Onsager's bound for Dy¹⁵⁺

In atomic units and in the continuum, 51 electrons around a fixed charge 66 have H = Σ (pᵢ²/2 − 66/rᵢ) + Σ 1/rᵢⱼ, with 1275 pairs. Bound the lowest energy E.

Final and intermediate bounds are rounded outwards (lower ones down, upper ones up), with their coefficients rounded in the safe direction. Gaps and percentages come from the printed numbers.

1. Bare shells. The repulsion is positive and can be dropped. The levels −2178/n², with 2n² places each, fill as 2, 8, 18, 23, so E ≥ −2178·(2 + 8/4 + 18/9 + 23/16) = −129591/8 ≥ −16199.

2. Screened shells. Let v = δ/(e^(δr) − 1). Lowering the centrifugal 1/r² to v² + δv makes −66v solvable (Eckart), with levels −(66/n − nδ/2)²/2 for all ℓ < n. Once n²δ ≥ 132 a level counts as 0, which is higher. Their filled sum is at least
S = −(66 − δ/2)² − 4(33 − δ)² − 9(22 − 3δ/2)² − (23/2)(33/2 − 2δ)² = −129591/8 + 1683δ − 141δ²/2.
A cloud with potential Q(1/r − v) turns p²/2 − 66/r into Q/66 of the screened operator plus 1 − Q/66 of the bare one, and each is filled separately.

3. Onsager's inequality. The kernel (1 − e^(−μr))/r < 1/r is positive definite, and completing its square about a potential u(r)/r with u(0) = 0 gives Σ 1/rᵢⱼ ≥ Σ u(rᵢ)/rᵢ − ½∫(u′² + u″²/μ²)dr − 51μ/2. For u = Q(1 − rv) the integral term is Q²(δ + δ³/(5μ²))(15 − π²)/36, and (15 − π²)/36 < 1/7. The best μ/δ is near (4Q²/1785)^(1/3). Here and below, the rows show the best Q from a scan of integers, and a few others.
Q = 25, μ = 1.1δ: E ≥ (25/66)S − (41/66)·16199 − (625/7 + 625/(35·1.1²) + 51·1.1/2)δ ≥ −16199 + 505.4δ − 26.71δ², at least −13809 for δ = 9.5.
Q = 38, μ = 1.5δ: E ≥ (19/33)S − (14/33)·16199 − (1444/7 + 1444/(35·1.5²) + 51·1.5/2)δ ≥ −16199 + 706.1δ − 40.60δ², at least −13129 for δ = 8.7.
Q = 51, μ = 1.8δ: E ≥ (17/22)S − (5/22)·16199 − (2601/7 + 2601/(35·1.8²) + 51·1.8/2)δ ≥ −16199 + 860.0δ − 54.48δ², at least −12806 for δ = 7.9.
Q = 58, μ = 2δ: E ≥ (29/33)S − (4/33)·16199 − (3364/7 + 3364/(35·2²) + 51·2/2)δ ≥ −16199 + 923.4δ − 61.96δ², at least −12759 for δ = 7.5.

4. A trial state. For this bound, take the filling 1s² 2p⁶ 2s² 3d¹⁰ 3s² 3p⁶ 4f¹⁴ 4s² 4p⁶ 4d¹, which needn't be the atom's own. Average over determinants and drop exchange. By Newton's theorem each pair repels by at most ⟨1/r⟩ of its later member, so each subshell sees a point charge Z* and can be hydrogenic. Within a nodeless one there is a further factor 1 − C(4n, 2n)/16ⁿ, at most 5/8 for 1s, 0.73 for 2p, 0.78 for 3d and 0.81 for 4f. Some combination of hydrogenic 3d and 4d is orthogonal to the 3d already chosen, and serves as 4d with energy at most −Z*²/32; likewise for 2s, 3s, 3p, 4s and 4p.
1s²: Z* = 66 − 5/16 = 65.6875, energy −2·65.6875²/2 ≤ −4314
2p⁶: Z* = 66 − 2 − 2.5·0.73 = 62.175, energy −6·62.175²/8 ≤ −2899
2s²: Z* = 66 − 8 − 0.5 = 57.5, energy −2·57.5²/8 ≤ −826
3d¹⁰: Z* = 66 − 10 − 4.5·0.78 = 52.49, energy −10·52.49²/18 ≤ −1530
3s²: Z* = 66 − 20 − 0.5 = 45.5, energy −2·45.5²/18 ≤ −230
3p⁶: Z* = 66 − 22 − 2.5 = 41.5, energy −6·41.5²/18 ≤ −574
4f¹⁴: Z* = 66 − 28 − 6.5·0.81 = 32.735, energy −14·32.735²/32 ≤ −468
4s²: Z* = 66 − 42 − 0.5 = 23.5, energy −2·23.5²/32 ≤ −34
4p⁶: Z* = 66 − 44 − 2.5 = 19.5, energy −6·19.5²/32 ≤ −71
4d¹: Z* = 66 − 50 = 16, energy −16²/32 = −8
The sum gives E ≤ −10954.

Result: −12759 ≤ E ≤ −10954. Relative to the trial state's total binding, 10954, the gaps are 47.9% (no repulsion) and 16.5% (Onsager). Screening with Q = 58 closes 65.6% of the first gap.

Uncertified slack: at Q = 58 and δ = 7.5 the true one-particle levels are 1s² −1966.7, 2s² −351.7, 2p⁶ −347.6, 3s² −79.7, 3p⁶ −76.1, 3d¹⁰ −68.5, 4s² −14.5, 4p⁶ −12.2, 4d¹⁰ −7.7, 5s² −4.5, 5p³ −3.9. They sum to about −8223, against (29/33)S − (4/33)·16199 ≈ −8591, so step 2 loses 368. A numerical mean field with exchange gives −11570, which is 616 below the trial bound. That leaves 821 of the gap 1805 to Onsager's step and that estimate's own error.

Second case. Onsager's bound for Ta²²⁺. 51 electrons around a fixed charge 73 have H = Σ (pᵢ²/2 − 73/rᵢ) + Σ 1/rᵢⱼ, with 1275 pairs.

1. Bare shells. The levels −5329/(2n²), with 2n² places each, fill as 2, 8, 18, 23, so E ≥ −(5329/2)·(2 + 8/4 + 18/9 + 23/16) = −634151/32 ≥ −19818.

2. Screened shells. Their filled sum is at least
S = −(73 − δ/2)² − 4(73/2 − δ)² − 9(73/3 − 3δ/2)² − (23/2)(73/4 − 2δ)² = −634151/32 + 3723δ/2 − 141δ²/2.

3. One kernel for everything. The kernel w = 1/r − v has a positive Fourier transform (Mathieu's inequality), and w(0) = δ/2. So the w-energy of 51 unit charges and a central −Q, self-energies included, isn't negative: Σ 1/rᵢⱼ ≥ QΣ w(rᵢ) − (51 + Q²)δ/4.
Q = 25: E ≥ (25/73)S − (48/73)·19818 − (51/4 + 625/4)δ ≥ −19818 + 468.5δ − 24.15δ², at least −17546 for δ = 9.7.
Q = 35: E ≥ (35/73)S − (38/73)·19818 − (51/4 + 1225/4)δ ≥ −19818 + 573.5δ − 33.81δ², at least −17387 for δ = 8.5.
Q = 51: E ≥ (51/73)S − (22/73)·19818 − (51/4 + 2601/4)δ ≥ −19818 + 637.5δ − 49.26δ², at least −17756 for δ = 6.5.

4. Onsager's inequality. The kernel (1 − e^(−μr))/r < 1/r is positive definite, and completing its square about a potential u(r)/r with u(0) = 0 gives Σ 1/rᵢⱼ ≥ Σ u(rᵢ)/rᵢ − ½∫(u′² + u″²/μ²)dr − 51μ/2. The best μ/δ is near (4Q²/1785)^(1/3).
Q = 25, μ = 1.1δ: E ≥ (25/73)S − (48/73)·19818 − (625/7 + 625/(35·1.1²) + 51·1.1/2)δ ≥ −19818 + 505.4δ − 24.15δ², at least −17179 for δ = 10.
Q = 38, μ = 1.5δ: E ≥ (38/73)S − (35/73)·19818 − (1444/7 + 1444/(35·1.5²) + 51·1.5/2)δ ≥ −19818 + 706.1δ − 36.70δ², at least −16422 for δ = 9.6.
Q = 51, μ = 1.8δ: E ≥ (51/73)S − (22/73)·19818 − (2601/7 + 2601/(35·1.8²) + 51·1.8/2)δ ≥ −19818 + 860.0δ − 49.26δ², at least −16065 for δ = 8.7.
Q = 59, μ = 2δ: E ≥ (59/73)S − (14/73)·19818 − (3481/7 + 3481/(35·2²) + 51·2/2)δ ≥ −19818 + 931.3δ − 56.98δ², at least −16013 for δ = 8.2.

5. A trial state.
1s²: Z* = 73 − 5/16 = 72.6875, energy −2·72.6875²/2 ≤ −5283
2p⁶: Z* = 73 − 2 − 2.5·0.73 = 69.175, energy −6·69.175²/8 ≤ −3588
2s²: Z* = 73 − 8 − 0.5 = 64.5, energy −2·64.5²/8 ≤ −1040
3d¹⁰: Z* = 73 − 10 − 4.5·0.78 = 59.49, energy −10·59.49²/18 ≤ −1966
3s²: Z* = 73 − 20 − 0.5 = 52.5, energy −2·52.5²/18 ≤ −306
3p⁶: Z* = 73 − 22 − 2.5 = 48.5, energy −6·48.5²/18 ≤ −784
4f¹⁴: Z* = 73 − 28 − 6.5·0.81 = 39.735, energy −14·39.735²/32 ≤ −690
4s²: Z* = 73 − 42 − 0.5 = 30.5, energy −2·30.5²/32 ≤ −58
4p⁶: Z* = 73 − 44 − 2.5 = 26.5, energy −6·26.5²/32 ≤ −131
4d¹: Z* = 73 − 50 = 23, energy −23²/32 ≤ −16
The sum gives E ≤ −13862.

Result: −16013 ≤ E ≤ −13862. Relative to the trial state's total binding, 13862, the gaps are 43.0% (no repulsion), 25.4% (Onsager, one kernel) and 15.5% (Onsager). Screening with Q = 59 closes 63.9% of the first gap.

Uncertified slack: at Q = 59 and δ = 8.2 the true one-particle levels are 1s² −2429.4, 2s² −451.3, 2p⁶ −446.9, 3s² −114.6, 3p⁶ −110.6, 3d¹⁰ −102.3, 4s² −28.7, 4p⁶ −26.1, 4d¹⁰ −20.5, 4f⁵ −11.4. They sum to about −10835, against (59/73)S − (14/73)·19818 ≈ −11312, so step 2 loses 477. A numerical mean field with exchange gives −14604, which is 742 below the trial bound. That leaves 932 of the gap 2151 to Onsager's step and that estimate's own error.